Building Bazley's bound for ¹A₁, ³B₂ and ¹B₂ in He₃⁴⁺ beside a charge −1/2 (60° rhombus, R = 1.25 bohr)

Two electrons move in the continuum around fixed point charges: He(1), He(2), He(3) and X go round a rhombus of side R, whose angle at He(1) is 60°, where R = 1.25. In atomic units Ĥ = h₁ + h₂ + 1/r₁₂, with h = −∇²/2 − 2/r_He(1) − 2/r_He(2) − 2/r_He(3) + (1/2)/r_X. Energies omit the Coulomb energy among the centres, −3·1/1.25 + 2·4/1.25 + 4/2.165 ≈ 5.848. The point group is C2v, with He(1) at (0, 1.08, −0.14), He(2) at (0, 0, 0.48), He(3) at (0, −1.08, −0.14) and X at (0, 0, −0.77). In each of the sectors ¹A₁ (totally symmetric), ³B₂ (transforming like y) and ¹B₂, the levels are E₀ ≤ E₁ ≤ …, with each multiplet counted once. Which configurations carry the lower bound on E₀?

Bounds are rounded outwards (lower ones down, upper ones up). Gaps and percentages come from the printed numbers.

The states of h below −0.695 are counted by the eigenvalues above 1 of its Birman–Schwinger kernel. Expanding that in 2024 Sturmians, with a bound on the rest, shows that eigenvalue number 31 is at most 0.986, so there are only 30: 13×a₁ + 7×b₂ + 7×b₁ + 3×a₂. Gaussian orbitals |i⟩ approximate those, and 3×b₂ + 4×a₁ + a₂ + 2×b₁ more, marked °, allow for correlation. Bounds on their residuals prove h ≥ Σ eᵢ|i⟩⟨i| − 0.695(1 − P), where P projects on all 40. These are the main ones used below, with their radius about the centre of |charge|, their mean inverse distance from each kind of centre (which shows where they sit) and their e:

orbital | √⟨r²⟩ | ⟨1/r_He(1)⟩ | ⟨1/r_He(2)⟩ | ⟨1/r_X⟩ | e
1a₁ | 0.933 | 0.98 | 1.80 | 0.85 | −5.009
1b₂ | 1.29 | 1.34 | 0.83 | 0.77 | −3.967
2a₁ | 1.31 | 1.11 | 1.31 | 0.74 | −3.263
3a₁ | 1.9 | 0.62 | 0.79 | 0.68 | −2.191
4a₁ | 2.1 | 0.59 | 0.56 | 0.63 | −1.841
2b₂ | 2.1 | 0.62 | 0.64 | 0.52 | −1.766
3b₂ | 2.7 | 0.52 | 0.46 | 0.44 | −1.575
7b₂ | 4.8 | 0.29 | 0.28 | 0.27 | −0.882
14a₁° | 2.5 | 1.02 | 0.81 | 0.65 | −0.452
10b₂° | 2.8 | 1.00 | 0.65 | 0.59 | −0.262

Without repulsion a configuration has its bare energy, the sum of its e. A state with an electron outside P is only known to lie above −5.009 − 0.695 = −5.704, a ceiling on every bound from these orbitals. Bazley's projection restores part of the repulsion: by Cauchy–Schwarz, 1/r₁₂ is at least the operator that is (Q r₁₂ Q)⁻¹ on a set Q of configurations and 0 elsewhere, so that replacement lowers every level. A bound is set either by an eigenvalue of the matrix inside Q or by something left outside. Q starts from the lowest configuration. Each later step adds the lowest one outside if that holds the bound down, and otherwise the one that gains most at that step. The first few give a certificate: with their bare energies D on a diagonal and a rounded matrix M ≥ Q r₁₂ Q, completing squares in D + M⁻¹ − x leaves as many negative ones as there are eigenvalues below x. That is done with the exact M⁻¹ and shown rounded, without terms under 0.0005, and rounding M and x can leave it a little below the table's row for the same configurations. The conclusions use each table's last row, and not these short certificates.

¹A₁ has 17·18/2 (a₁⊗a₁) + 10·11/2 (b₂⊗b₂) + 9·10/2 (b₁⊗b₁) + 4·5/2 (a₂⊗a₂) = 263 configurations. From above, 256 correlated Gaussians give −8.9590, which leaves 1.0590 to recover from bare (1a₁)².

added to Q | its bare energy | bound set by | E₀ ≥ | recovered
(1a₁)² | −5.009 − 5.009 = −10.018 | Q's matrix | −9.147 | 82.2%
1a₁ 2a₁ | −5.009 − 3.263 = −8.272 | Q's matrix | −9.123 | 84.5%
(1b₂)² | −3.967 − 3.967 = −7.934 | Q's matrix | −9.107 | 86.0%
(2a₁)² | −3.263 − 3.263 = −6.526 | Q's matrix | −9.093 | 87.3%
1a₁ 3a₁ | −5.009 − 2.191 = −7.200 | Q's matrix | −9.082 | 88.4%
1a₁ 4a₁ | −5.009 − 1.841 = −6.850 | Q's matrix | −9.077 | 88.9%
1a₁ 14a₁° | −5.009 − 0.452 = −5.461 | Q's matrix | −9.074 | 89.1%
all 263 |  | Q's matrix | −9.016 | 94.6%

For the first three, with x = −9.108:

rows of M | rows of M⁻¹, to four decimals | diagonal of D + M⁻¹ − x
1.148  −0.275  0.271 | 0.9356  0.1558  −0.1153 | 0.0256
−0.275  1.329  −0.436 | 0.1558  0.8517  0.2044 | 1.6877
0.271  −0.436  1.610 | −0.1153  0.2044  0.6959 | 1.8699

The quadratic form is about 1.870(v₃ − 0.062v₁ + 0.109v₂)² + 1.665(v₂ + 0.101v₁)² + 0.0015v₁². Outside Q nothing is below 1a₁ 3a₁ at −7.200, so E₀ ≥ −9.108, against the table's −9.107.

³B₂ has 17·10 (a₁⊗b₂) + 9·4 (b₁⊗a₂) = 206 configurations. From above, 256 correlated Gaussians give −8.3288, which leaves 0.6472 to recover from bare 1a₁ 1b₂.

added to Q | its bare energy | bound set by | E₀ ≥ | recovered
1a₁ 1b₂ | −5.009 − 3.967 = −8.976 | Q's matrix | −8.402 | 88.7%
1b₂ 2a₁ | −3.967 − 3.263 = −7.230 | Q's matrix | −8.387 | 91.0%
1b₂ 3a₁ | −3.967 − 2.191 = −6.158 | Q's matrix | −8.378 | 92.4%
1a₁ 3b₂ | −5.009 − 1.575 = −6.584 | Q's matrix | −8.374 | 93.0%
1a₁ 10b₂° | −5.009 − 0.262 = −5.271 | Q's matrix | −8.371 | 93.5%
1a₁ 7b₂ | −5.009 − 0.882 = −5.891 | Q's matrix | −8.369 | 93.8%
2a₁ 3b₂ | −3.263 − 1.575 = −4.838 | Q's matrix | −8.367 | 94.1%
all 206 |  | Q's matrix | −8.349 | 96.9%

For the first three, with x = −8.379:

rows of M | rows of M⁻¹, to four decimals | diagonal of D + M⁻¹ − x
1.742  −0.356  −0.275 | 0.6058  0.1011  0.0701 | 0.0088
−0.356  2.032  0.145 | 0.1011  0.5114  −0.0214 | 1.6604
−0.275  0.145  2.167 | 0.0701  −0.0214  0.4718 | 2.6928

The quadratic form is about 2.693(v₃ + 0.026v₁ − 0.008v₂)² + 1.660(v₂ + 0.061v₁)² + 0.0007v₁². Outside Q nothing is below 1a₁ 2b₂ at −6.775, so E₀ ≥ −8.379, against the table's −8.378.

¹B₂ has 17·10 (a₁⊗b₂) + 9·4 (b₁⊗a₂) = 206 configurations. From above, 256 correlated Gaussians give −7.9739, which leaves 1.0021 to recover from bare 1a₁ 1b₂.

added to Q | its bare energy | bound set by | E₀ ≥ | recovered
1a₁ 1b₂ | −5.009 − 3.967 = −8.976 | Q's matrix | −8.143 | 83.1%
1b₂ 2a₁ | −3.967 − 3.263 = −7.230 | Q's matrix | −8.123 | 85.1%
1a₁ 3b₂ | −5.009 − 1.575 = −6.584 | Q's matrix | −8.107 | 86.7%
1a₁ 10b₂° | −5.009 − 0.262 = −5.271 | Q's matrix | −8.097 | 87.7%
1a₁ 7b₂ | −5.009 − 0.882 = −5.891 | Q's matrix | −8.087 | 88.7%
1b₂ 4a₁ | −3.967 − 1.841 = −5.808 | Q's matrix | −8.077 | 89.7%
1b₂ 14a₁° | −3.967 − 0.452 = −4.419 | Q's matrix | −8.071 | 90.3%
all 206 |  | Q's matrix | −8.030 | 94.4%

For the first three, with x = −8.108:

rows of M | rows of M⁻¹, to four decimals | diagonal of D + M⁻¹ − x
1.201  −0.260  −0.286 | 0.8899  0.1706  0.0852 | 0.0219
−0.260  1.290  0.133 | 0.1706  0.8118  −0.0218 | 1.6898
−0.286  0.133  2.720 | 0.0852  −0.0218  0.3777 | 1.9017

The quadratic form is about 1.902(v₃ + 0.045v₁ − 0.011v₂)² + 1.690(v₂ + 0.102v₁)² + 0.0006v₁². Outside Q nothing is below 1a₁ 2b₂ at −6.775, so E₀ ≥ −8.108, against the table's −8.107.

Taking out of the full Q every configuration with an orbital of one symmetry lowers the bounds by:

orbitals | ¹A₁ | ³B₂ | ¹B₂
a₁ | 1.002 (to bare (1a₁)²) | 0.627 (to bare 1a₁ 1b₂) | 0.946 (to bare 1a₁ 1b₂)
b₂ | 0.035 | 0.627 (to bare 1a₁ 1b₂) | 0.946 (to bare 1a₁ 1b₂)
b₁ | 0.012 | 0.002 | 0.009
a₂ | 0.001 | 0.002 | 0.009

The full bounds took 23 s. In the vector that attains each (uncertified), the slack comes from the projected repulsion and from replacing h by e. Those two parts reach from the unrounded bound up to that vector's own true energy, and so need not add up to the gap to the Gaussians' upper bound. That gap is also given relative to the ionization energy (the ion's ground energy, from a separate trial function, less this level's upper bound: −4.999 + 8.959 = 3.960 for ¹A₁, −4.999 + 8.328 = 3.329 for ³B₂, −4.999 + 7.973 = 2.974 for ¹B₂).

sector | leading weights | true − projected repulsion | ⟨h₁ + h₂⟩ − bare | gap
¹A₁ | (1a₁)² 0.964, 1a₁ 2a₁ 0.017, (1b₂)² 0.010 | 0.9678 − 0.9217 = 0.0461 | 0.0187 | 0.0570 (1.4%)
³B₂ | 1a₁ 1b₂ 0.991, 1b₂ 2a₁ 0.0054, 1b₂ 3a₁ 0.0010 | 0.6142 − 0.6085 = 0.0057 | 0.0151 | 0.0202 (0.61%)
¹B₂ | 1a₁ 1b₂ 0.973, 1b₂ 2a₁ 0.015, 1a₁ 3b₂ 0.0059 | 0.9280 − 0.8848 = 0.0432 | 0.0190 | 0.0561 (1.9%)